Heat-bath dynamics of sequences of 4 letters with forbidden neighbours

Each site of an infinite chain holds one of a, b, c, d. There may be no string ad, bd, cc, da, db or dd. A configuration's weight has a factor 3 for each d. At rate 1 each site is redrawn given all the others. Bound the generator's gap Δ in equilibrium.

All bounds are rounded outwards (lower ones down, upper ones up). The percentage width comes from the printed bounds, as does the factor after “at least”, which is rounded down.

Minus the generator is H = Σhᵢ, with projectors hᵢ = 1 − (conditional average over site i). In each context, with a dot for that site, the odds of a:b:c:d are
1:1:1:0 in a·a a·b b·a b·b
1:1:0:0 in a·c b·c c·a c·b
1:1:0:3 in c·c
Elsewhere its value is forced.
The moves connect all fillings of 4 or more sites, so only constants are invariant.

H² is H plus anticommutators, and only nearby ones can be negative. They obey {hᵢ,hⱼ} ≥ −c(hᵢ + hⱼ), with c the largest canonical correlation below 1 between the two sites, given the rest. The leading cases, one for each nonzero value:
context | joint weights | c²
a··a | [[1,1,1,0], [1,1,1,0], [1,1,0,0], [0,0,0,0]] | 1/9
a··c | [[1,1,0,0], [1,1,0,0], [1,1,0,3], [0,0,0,0]] | 2/5
So c ≤ 0.633: H² ≥ (1 − 2c)H has coefficient −0.266 and fails.

The transfer matrix on a, b, c, d is [[1,1,1,0], [1,1,1,0], [1,1,0,3], [0,0,1,0]]. From (x + 2)x(x − 1)(x − 3) = 0 its top eigenvalue is 3, with left vector (1, 1, 1, 1) and right (3, 3, 3, 1). So P(aa) = 1/10, P(ab) = 1/10, P(ac) = 1/10, P(ba) = 1/10, P(bb) = 1/10, P(bc) = 1/10, P(ca) = 1/10, P(cb) = 1/10, P(cd) = 1/10, P(dc) = 1/10.

Upper bounds. A test function Σₓe^(ikx)uₓ gives Δ ≤ f/S, its Dirichlet form over its variance, per site. Below, [w] is 1 where the string w occurs and 0 elsewhere. For u = [c] − [d] at k = π, f sums probability × rate × |change|² over one direction of each move that contributes: (d→a) 1/10 × 1/5 × 1; (d→b) 1/10 × 1/5 × 1; a(c→a)a 1/30 × 1/3 × 1; a(c→a)b 1/30 × 1/3 × 1; a(c→b)a 1/30 × 1/3 × 1; a(c→b)b 1/30 × 1/3 × 1; b(c→a)a 1/30 × 1/3 × 1; b(c→a)b 1/30 × 1/3 × 1; b(c→b)a 1/30 × 1/3 × 1; b(c→b)b 1/30 × 1/3 × 1. S is the Fourier sum of the covariances at all distances. The best few distinct bounds from each length of string, with k the best multiple of π/2 or π/3 for each u:
u | mean | covariance at distance 0, 1, … | k | S | f | Δ ≤
[c] | 3/10 | 21/100, −9/100, 23/300 | π | 33/40 | 4/45 | 32/297
[d] | 1/10 | 9/100, −1/100, 7/300 | π | 9/40 | 1/25 | 8/45
[a] − [c] | 0 | 3/5, −1/10, 2/15 | π | 3/2 | 9/25 | 6/25
[c] − [d] | 1/5 | 9/25, −6/25, 4/25 | π | 9/5 | 29/225 | 29/405
[ac] | 1/10 | 9/100, −1/100, 1/900 | π | 1/8 | 47/450 | 188/225
[cd] | 1/10 | 9/100, −1/100, 7/300 | π | 9/40 | 1/25 | 8/45
Optimizing u on 2, 3, 4, 5 sites (6, 18, 50, 142 parameters, 0.06 s) gives Δ ≤ 0.0715, 0.0674, 0.0671, 0.0670 at k = π.

Lower bounds. Let εₘ be the least nonzero level of m consecutive terms with the worst fixed boundary. Terms more than 1 apart commute, so their products are ≥ 0, and ‖h‖ ≤ 1. Squaring the block and adding its translates, as Knabe did, then gives Δ ≥ (mεₘ − 1)/(m − 1), which no length below makes positive. Gosset and Mozgunov's weights j(m + 1 − j) on the terms give (35/32)(ε₅ − 1/7) at m = 5. A semidefinite program also finds a γ for which H² − γH splits into positive m-term pieces and positive distant products, so Δ ≥ γ.
m | largest matrix | εₘ ≥ | that boundary | Gosset–Mozgunov | unknowns in the program | γ | seconds
2 | 8 | 0.3675 | a…c | none | 19 | fails (≈ −0.26) | 0.02
3 | 23 | 0.2726 | a…a | none | 212 | 0.0171 | 0.07
4 | 64 | 0.1792 | c…c | none | 1859 | 0.0516 | 2
5 | 181 | 0.1634 | a…c | 0.0224 | – | not run | 0.07

So 0.0516 ≤ Δ ≤ 0.0670, a width of 23% of the upper bound. The level ε₅ exceeds Δ by a factor of at least 2.4.